Raising a lower bound with batches of operators: 6 electrons in 5 orbitals of oxaziridine with its C–N bond stretched to 2.20 Å

Oxaziridine (CH₃NO, SMILES C1NO1), with its C–N bond stretched from 1.41 to 2.20 Å. Bond lengths in Å: C–H4 1.07; C–H5 1.08. We keep 6 electrons in 5 delocalized RHF/def2-SVP orbitals, named by their main parts, and freeze the other 18. Filled in the mean field: 1 = σ(C–H4) + σ(C–H5), 2 = σ(C–H4) − σ(C–H5), 3 = π*(C–N). Empty: 4 = σ*(C–H4) + σ*(C–H5), 5 = σ*(C–H4) − σ*(C–H5).

Let a_p and b_p remove an up and a down electron from orbital p, and E_pq = a_p†a_q + b_p†b_q. Then H = Σ h_pq E_pq + ½ Σ (pq|rs) (E_pq E_rs − δ_qr E_ps) is defined by these rounded integrals, with h_pq = h_qp and (pq|rs) = (qp|rs) = (rs|pq). Any others are set to zero. That can drop small repulsion integrals. With that and the rounding, this H is only a model of the active space. Energies are in millihartree.
h11 = −2882, h22 = −2637, h33 = −1847, h44 = −1859, h55 = −1798, h12 = 28, h14 = −276, h15 = −3, h24 = −18, h25 = −238, h45 = 14
(11|11) = 596, (11|22) = 548, (11|33) = 250, (11|44) = 541, (11|55) = 526, (22|22) = 550, (22|33) = 254, (22|44) = 508, (22|55) = 536, (33|33) = 521, (33|44) = 238, (33|55) = 260, (44|44) = 530, (44|55) = 505, (55|55) = 562
(12|12) = 158, (13|13) = 12, (14|14) = 106, (15|15) = 49, (23|23) = 4, (24|24) = 73, (25|25) = 116, (34|34) = 7, (35|35) = 3, (45|45) = 115
(11|14) = 88, (11|25) = 46, (11|45) = 3, (22|12) = −2, (22|14) = 40, (22|25) = 48, (33|12) = −13, (33|14) = 27, (33|24) = 9, (33|25) = 40, (33|45) = −10, (44|14) = 56, (44|25) = 14, (44|45) = 2, (55|12) = −3, (55|14) = 49, (55|24) = 2, (55|25) = 71
(12|15) = −20, (12|24) = −63, (12|45) = 120, (13|34) = 8, (14|25) = 81, (15|24) = 51, (15|45) = −35, (23|35) = 2, (24|45) = −69, (25|45) = 2

E₀ is the lowest energy of this finite-basis H for N↑ = 3 up and N↓ = 3 down electrons. Write u_p = a_p†a_p and d_p = b_p†b_p for the occupations. ⟨H⟩ is linear in the moments, the expectation values of normal-ordered products, which make up the reduced density matrices (RDMs). As H is real, we can take the state to be real, so that a product and its adjoint have the same moment. We also average every state over exchanging up and down, so that ⟨d1⟩ = ⟨u1⟩ and so on. Minimizing ⟨H⟩ over all values of the moments that meet a chosen set of necessary conditions is a semidefinite program, and gives a lower bound (the variational 2-RDM method, or bootstrap).

The N-representability conditions that we impose are:
- Sum rules: ⟨(N↑ − 3)X⟩ = ⟨(N↓ − 3)X⟩ = 0, where X is 1, a_p†a_q or b_p†b_q.
- The square O†O has ⟨O†O⟩ ≥ 0 for every real combination O of the operators in a chosen basis, so that their moment matrix ⟨A†B⟩ is positive semidefinite. It has a block for each way of changing N↑ and N↓, up to exchanging them: a†a (with b†b and 1), a†b, aa, ba, a†a†, a†b†, a and a†. Complete blocks give the P (pair), Q (hole pair) and G (particle–hole) conditions.

For a cubic operator O, the three-body terms cancel in the anticommutator {O†, O} = O†O + OO†, which we take as its square. So ⟨{O†, O}⟩ ≥ 0 is one more condition on the same moments (Erdahl). Cubic operators in the basis get blocks of their own, with entries ⟨{A†, B}⟩. The blocks are a†aa (with b†ba) and b†aa, which if complete give the T2 condition, and aaa and baa, which give T1.

This H is small enough to diagonalize, so we do that first. To make a trial state, we take the main kets of the exact lowest state, and optimize and round their amplitudes. This trial state, which we don't normalize, gives an upper bound. In its kets, pq creates the singlet pair a_p†b_q† + a_q†b_p†, and pp creates a_p†b_p†.
ψ = 1000|11 22 33⟩ − 63|11 33 55⟩ − 54|22 33 44⟩ − 47|11 33 44⟩ + 33|12 33 45⟩ − 22|22 33 55⟩ − 11|14 25 33⟩ + 8|33 44 55⟩ − 3|11 22 44⟩ − 3|14 22 33⟩ + 3|15 22 33⟩ + |14 33 55⟩
Its energy is U ≈ −9233.614, and its correlation energy, counted from its first ket, is 29. The orbitals hold 1.99, 1.98, 2.00, 0.02 and 0.02 electrons, each rounded separately. By the gap we mean U minus the lower bound, and by a gain or loss a rise or fall of the lower bound. We also use E₀ to judge our progress and decide when to stop.

We start with every linear and quadratic operator in the basis. The bound is then −9234.258.

For a large molecule, one solve for each operator is too slow, so here we add batches of up to 4. A candidate is an operator or small group that would give its block a negative eigenvalue at the minimizer, and its square is that of the lowest eigenvector. In each round we shortlist up to 80 candidates, by cheap estimates that use ψ. Choices are made before rounding, and ties or very near ties are broken arbitrarily. Gains, losses and computed bounds follow from the rounded gaps, so a very small gain or loss shows as zero. Moments, matrix entries, weights and other diagnostics are each rounded from unrounded values, so they can disagree in the last digits, or show as zero when small. Numbers are computed in floating point unless they are called proved. Proved bounds are rounded outwards, and the windows between them come from the printed numbers, as do percentages. By the minimizer we mean the optimal moments, taken near their analytic centre if they aren't unique.

If a square averages to −v at the minimizer, forcing it up to zero should raise the bound by about kv²/2, where k is its stiffness. A new operator often gains more than that, since it allows other squares too. One extra solve gives the stiffness of every square: 1/k = gᵀ(∇²Φ)⁻¹g, where g is the gradient of that average with respect to the independent moments, and Φ = −μ Σ log det is the interior-point solver's barrier, summed over the blocks and scalar inequalities, at the central path's point with μ = gap/200.

Candidates can overlap, if they push the minimizer the same way. With C_ij = g_iᵀ(∇²Φ)⁻¹g_j, the overlap of two is C_ij/√(C_ii C_jj), and a batch's joint estimate is the maximum of w·v − wᵀCw/2 over weights w ≥ 0. We fill batches in several ways: by violation per operator, by estimate per operator, by whatever adds most to the joint estimate per operator, and by estimate within each of the two most promising blocks, if that gives a full batch that is new. We then solve again for each batch and keep the best. The gains of single candidates and pairs are shown only for comparison, and the pairs are mostly those with the lowest and highest overlaps.

The dual solution is a certificate: it writes ⟨H⟩ as the bound plus nonnegative terms, such as weighted squares. A term's slack is its value in ψ, so the slacks add up to the gap and show where the bound, or ψ, falls short. In a tight certificate, an operator's square can therefore have a large weight only if the operator nearly annihilates ψ. A certificate's split into squares isn't unique, so squares that we quote in different places can come from different splits.

Round 1. The gap is 0.644.
Slack in each block or other part of the certificate, leaving out any that rounds to zero: a†a 0.41, a†b 0.13, ba 0.03, a†a† 0.01, a†b† 0.06.
Terms with most slack, taking at most one from each block: the square of a1†a2 + b1†b2 + 0.93 a4†a5 + 0.93 b4†b5 + … with weight 237 has 0.25; the square of a4†b5 + a5†b4 + 0.96 a1†b2 + 0.88 a2†b4 + … with weight 103 has 0.10.
The candidates in any of the batches:
add | lowest eigenvector of the enlarged matrix | eigenvalue −v | eigenvector's square in ψ | k | kv²/2 | gain
b1†b4a2, b2†b5a2 | 0.8 b2†b5a2 − 0.5 b1†b4a2 | −0.00062 | 0.00032 | 300000 | 0.058 | 0.019
b4†b1a4, b5†b2a4 | 0.8 b4†b1a4 − 0.5 b5†b2a4 | −0.00056 | 0.00034 | 280000 | 0.044 | 0.017
b2†a5a1, b2†a4a2 | 0.8 b2†a4a2 + 0.5 b2†a5a1 | −0.00044 | 0.000086 | 1700000 | 0.16 | 0.236
b5†a5a1, b5†a4a2 | 0.8 b5†a5a1 + 0.5 b5†a4a2 | −0.00044 | 0.000089 | 1600000 | 0.15 | 0.227
b1a5a1, b1a4a2 | 0.8 b1a4a2 + 0.5 b1a5a1 | −0.00042 | 0.000091 | 1800000 | 0.16 | 0.217
b2a5a1, b2a4a2 | 0.8 b2a5a1 + 0.5 b2a4a2 | −0.00044 | 0.000089 | 1800000 | 0.17 | 0.232
Some pairs of them:
one | other | overlap | gain from both
b4†b1a4, b5†b2a4 | b2†a5a1, b2†a4a2 | 0.27 | 0.238
b2†a5a1, b2†a4a2 | b2a5a1, b2a4a2 | 0.74 | 0.237
b5†a5a1, b5†a4a2 | b2a5a1, b2a4a2 | 0.89 | 0.244
The batches:
filled by | candidates | sum of estimates | joint estimate | gain
most violated | b1†b4a2, b2†b5a2; b4†b1a4, b5†b2a4 | 0.102 | 0.064 | 0.019
highest estimates | b2a5a1, b2a4a2; b2†a5a1, b2†a4a2 | 0.33 | 0.20 | 0.237
best joint estimate | b2a5a1, b2a4a2; b1a5a1, b1a4a2 | 0.33 | 0.21 | 0.234
block b†aa only | b2†a5a1, b2†a4a2; b5†a5a1, b5†a4a2 | 0.31 | 0.19 | 0.265
We keep b2†a5a1, b2†a4a2, b5†a5a1 and b5†a4a2. Since b5†a4a2 takes an electron from the nearly empty orbital 4, and its adjoint takes an electron from the nearly empty orbital 5, both nearly annihilate ψ, and its square averages to only 0.0068 there. The new certificate has b5†a4a2 in the square of b5†a5a1 + 0.73 b5†a4a2 + 0.07 b2†a4a2 + …, with weight 293.

Round 2. The gap is 0.379.
The candidates in any of the batches:
add | eigenvector | −v | in ψ | k | kv²/2 | gain
b1†a4a1 | 0.7 b1†a4a1 − 0.6 b2†a5a1 − 0.4 b2†a4a2 + … | −0.00045 | 0.000085 | 940000 | 0.10 | 0.088
b2†a2a1 | 0.9 b2†a2a1 + 0.4 b5†a5a1 − 0.2 b2†a4a2 − 0.2 b2†a5a1 + … | −0.00024 | 0.000003 | 530000 | 0.015 | 0.020
b2†a5a4 | 0.8 b5†a5a1 + 0.7 b5†a4a2 + 0.08 b2†a4a2 + 0.012 b2†a5a4 + … | −0.000062 | 0.000026 | 22000000 | 0.042 | 0.040
b4†a4a1 | 0.7 b4†a4a1 − 0.6 b5†a4a2 − 0.4 b5†a5a1 + 0.1 b2†a4a2 + … | −0.00046 | 0.000085 | 710000 | 0.075 | 0.070
b4†a5a2 | 0.7 b4†a5a2 + 0.7 b5†a4a2 + 0.3 b5†a5a1 + 0.1 b2†a4a2 + … | −0.00028 | 0.000082 | 470000 | 0.018 | 0.032
b5†a2a1 | 0.8 b2†a4a2 + 0.7 b2†a5a1 − 0.07 b5†a5a1 − 0.012 b5†a2a1 + … | −0.000061 | 0.000022 | 25000000 | 0.047 | 0.048
b4a2a1 | b4a2a1 | −0.0000024 | 0.00026 | 890000 | <0.001 | 0.000
b4a4a1, b2a5a4 | b2a5a4 − 0.3 b4a4a1 | −0.00022 | 0.000027 | 1000000 | 0.024 | 0.026
b2a5a1, b2a4a2, b1a5a2 | 0.7 b1a5a2 + 0.6 b2a4a2 + 0.4 b2a5a1 | −0.00045 | 0.000091 | 970000 | 0.10 | 0.085
Some pairs of them:
one | other | overlap | gain from both
b1†a4a1 | b4a4a1, b2a5a4 | −0.23 | 0.118
b1†a4a1 | b2a5a1, b2a4a2, b1a5a2 | 0.96 | 0.088
b2†a2a1 | b4a2a1 | 0.01 | 0.020
b2†a5a4 | b5†a2a1 | 0.75 | 0.057
The batches:
filled by | candidates | sum of estimates | joint estimate | gain
most violated | b4†a4a1; b1†a4a1; b4†a5a2; b2†a2a1 | 0.208 | 0.12 | 0.238
highest estimates | b1†a4a1; b4†a4a1; b5†a2a1; b2†a5a4 | 0.264 | 0.14 | 0.185
best joint estimate | b1†a4a1; b2†a5a4; b4a4a1, b2a5a4 | 0.166 | 0.18 | 0.145
block baa only | b2a5a1, b2a4a2, b1a5a2; b4a2a1 | 0.10 | 0.10 | 0.085
We keep b1†a4a1, b2†a2a1, b4†a4a1 and b4†a5a2. Since b4†a5a2 takes an electron from the nearly empty orbital 5, and its adjoint takes an electron from the nearly empty orbital 4, both nearly annihilate ψ, and its square averages to only 0.0027 there. The new certificate has b4†a5a2 in the square of b5†a4a2 + 0.6 b5†a5a1 + 0.46 b4†a5a2 + 0.35 b2†a5a1 + …, with weight 224, and its cross terms with b4†a5a2 supply −71 of the coefficient −252 of ⟨a1†b4†b2a2⟩ in ⟨H⟩.

Round 3. The gap is 0.141.
Slack by part: a†a 0.078, a†b 0.003, ba 0.010, a†a† 0.001, a†b† 0.014, b†aa 0.035.
The candidates in any of the batches:
add | eigenvector | −v | in ψ | k | kv²/2 | gain
b1†a5a2 | 0.7 b2†a4a2 + 0.4 b2†a5a1 − 0.4 b1†a5a2 + 0.3 b5†a4a2 + … | −0.000056 | 0.000018 | 10000000 | 0.016 | 0.021
b2†a5a4 | 0.8 b4†a5a2 − 0.4 b5†a5a1 + 0.3 b2†a2a1 − 0.022 b2†a5a4 + … | −0.00016 | 0.000007 | 3900000 | 0.050 | 0.045
b5†a2a1 | 0.7 b2†a5a1 + 0.6 b2†a4a2 − 0.3 b1†a4a1 − 0.009 b5†a2a1 + … | −0.000033 | 0.0000077 | 40000000 | 0.022 | 0.021
b5†a5a4 | 0.8 b5†a5a4 + 0.4 b2†a5a1 − 0.3 b1†a4a1 + 0.3 b5†a4a2 + … | −0.000080 | 0.000020 | 4100000 | 0.013 | 0.024
b5a2a1, b1a4a1, b2a4a2, b1a5a2 | 0.8 b5a2a1 + 0.4 b1a5a2 + 0.3 b2a4a2 + 0.2 b1a4a1 | −0.000080 | 0.000010 | 6800000 | 0.022 | 0.021
Some pairs of them:
one | other | overlap | gain from both
b1†a5a2 | b5†a5a4 | 0.08 | 0.047
b2†a5a4 | b5†a2a1 | −0.13 | 0.055
b2†a5a4 | b5a2a1, b1a4a1, b2a4a2, b1a5a2 | 0.30 | 0.046
b5†a5a4 | b5a2a1, b1a4a1, b2a4a2, b1a5a2 | 0.52 | 0.028
The batches:
filled by | candidates | sum of estimates | joint estimate | gain
most violated | b2†a5a4; b5†a5a4; b1†a5a2; b5†a2a1 | 0.101 | 0.083 | 0.068
highest estimates | b2†a5a4; b5†a2a1; b1†a5a2; b5†a5a4 | 0.101 | 0.083 | 0.068
best joint estimate | b2†a5a4; b5†a2a1; b1†a5a2; b5†a5a4 | 0.101 | 0.083 | 0.068
block baa only | b5a2a1, b1a4a1, b2a4a2, b1a5a2 | 0.022 | 0.022 | 0.021
We keep b1†a5a2, b2†a5a4, b5†a2a1 and b5†a5a4.

Round 4. The gap is 0.073.
Slack by part: a†a 0.045, a†b 0.002, ba 0.004, a†b† 0.011, b†aa 0.011.
Terms with most slack: the square of a1†a4 + b1†b4 + 0.58 a2†a5 + 0.58 b2†b5 + … with weight 332 has 0.022; the square of b5†a5a1 + 0.89 b5†a4a2 + 0.88 b1†a4a1 − 0.47 b2†a2a1 + … with weight 267 has 0.007; the square of a2†b2† + 0.93 a1†b1† + 0.24 a3†b3† + 0.1 a4†b4† + … with weight 267 has 0.005.
The candidates in any of the batches:
add | eigenvector | −v | in ψ | k | kv²/2 | gain
b1†a2a1, b5†a5a2 | 0.7 b1†a2a1 + 0.4 b2†a5a1 + 0.3 b1†a5a2 + 0.3 b4†a5a2 + … | −0.000053 | 0.0000037 | 420000 | 0.001 | 0.012
b1†a5a4 | 0.7 b5†a5a4 + 0.6 b1†a4a1 − 0.2 b2†a5a1 − 0.005 b1†a5a4 + … | −0.000024 | 0.0000024 | 23000000 | 0.007 | 0.010
b2†a4a1 | 0.9 b4†a5a2 + 0.3 b2†a5a1 + 0.2 b5†a4a2 + 0.07 b2†a4a1 + … | −0.000012 | 0.0000052 | 42000000 | 0.003 | 0.003
b2†a5a2, b4†a5a4 | 0.7 b4†a5a4 + 0.4 b5†a4a2 + 0.3 b4†a5a2 + 0.2 b5†a5a1 + … | −0.000056 | 0.0000037 | 330000 | 0.001 | 0.005
b4†a2a1 | 0.9 b4†a5a2 + 0.2 b5†a4a2 + 0.2 b2†a5a1 + 0.004 b4†a2a1 + … | −0.000012 | 0.0000030 | 53000000 | 0.004 | 0.005
b4†a4a2 | 0.7 b5†a5a4 + 0.6 b1†a4a1 + 0.2 b5†a4a2 + 0.06 b4†a4a2 + … | −0.000014 | 0.000011 | 21000000 | 0.002 | 0.004
b4a2a1, b2a4a1, b5a4a1 | b4a2a1 + 0.3 b2a4a1 − 0.07 b5a4a1 | −0.0000055 | 0.000012 | 11000000 | <0.001 | 0.000
Some pairs of them:
one | other | overlap | gain from both
b1†a2a1, b5†a5a2 | b2†a5a2, b4†a5a4 | 0.42 | 0.026
b1†a5a4 | b4†a4a2 | 0.60 | 0.010
b1†a5a4 | b4a2a1, b2a4a1, b5a4a1 | −0.47 | 0.018
b2†a4a1 | b4†a2a1 | 0.84 | 0.005
The batches:
filled by | candidates | sum of estimates | joint estimate | gain
most violated | b2†a5a2, b4†a5a4; b1†a2a1, b5†a5a2 | 0.002 | 0.001 | 0.026
highest estimates | b1†a5a4; b4†a2a1; b2†a4a1; b4†a4a2 | 0.016 | 0.007 | 0.013
best joint estimate | b1†a5a4; b4a2a1, b2a4a1, b5a4a1 | 0.007 | 0.010 | 0.018
We keep b1†a2a1, b2†a5a2, b4†a5a4 and b5†a5a2. The new certificate has b5†a5a2 in the square of b1†a2a1 + 0.41 b4†a5a4 + 0.36 b5†a5a2 + 0.17 b4†a4a1 + …, with weight 731, and its cross terms with b5†a5a2 supply −215 of the coefficient −276 of ⟨a2†b4†b5a4⟩ in ⟨H⟩.

With 16 operators added, the bound is −9233.661 and the gap is 0.047. We stop here, because little is left to gain in this way.

To judge what completing one block would gain, we can add up kv²/2 over the negative eigenvectors that it would have at the last minimizer:
block | lowest eigenvalue | Σ kv²/2 | gain
a†aa | −0.00019 | 0.050 | 0.034
b†aa | −0.000037 | 0.004 | 0.015
aaa | 0 | 0 | 0.000
baa | −0.000034 | 0.003 | 0.011
Completing every cubic block would leave a gap of 0.013.

The sum-of-squares certificate for the conditions that we chose, rounded to rational numbers and verified in exact arithmetic, proves E₀ ≥ −9233.662. These are some of its main squares:
weight | operator | slack
736 | b1†a2a1 + 0.41 b4†a5a4 + 0.36 b5†a5a2 + 0.21 b4†a4a1 + … | 0.002
660 | b2†a4a2 − 0.55 b1†a5a2 + 0.5 b1†a4a1 + 0.28 b4†a5a2 + … | 0.002
461 | b1†a5a2 + 0.73 b2†a5a1 − 0.61 b5†a5a4 + 0.31 b4†a5a2 + … | 0.001
409 | b4†a4a1 + 0.59 b4†a5a2 − 0.38 b5†a4a2 − 0.17 b4†a5a4 + … | 0.001
309 | b5†a5a1 + 0.88 b5†a4a2 + 0.19 b4†a5a2 + 0.19 b5†a5a4 + … | 0.003
259 | b1†a4a1 − 0.88 b5†a5a4 − 0.78 b2†a5a1 − 0.35 b4†a5a2 + … | 0.001

With the trial state, we have proved −9233.662 ≤ E₀ ≤ −9233.614, a window of 0.048, or 0.17% of ψ's correlation energy. Our earlier diagonalization gave E₀ ≈ −9233.627, so the lower bound is off by 0.035 and the upper by 0.013.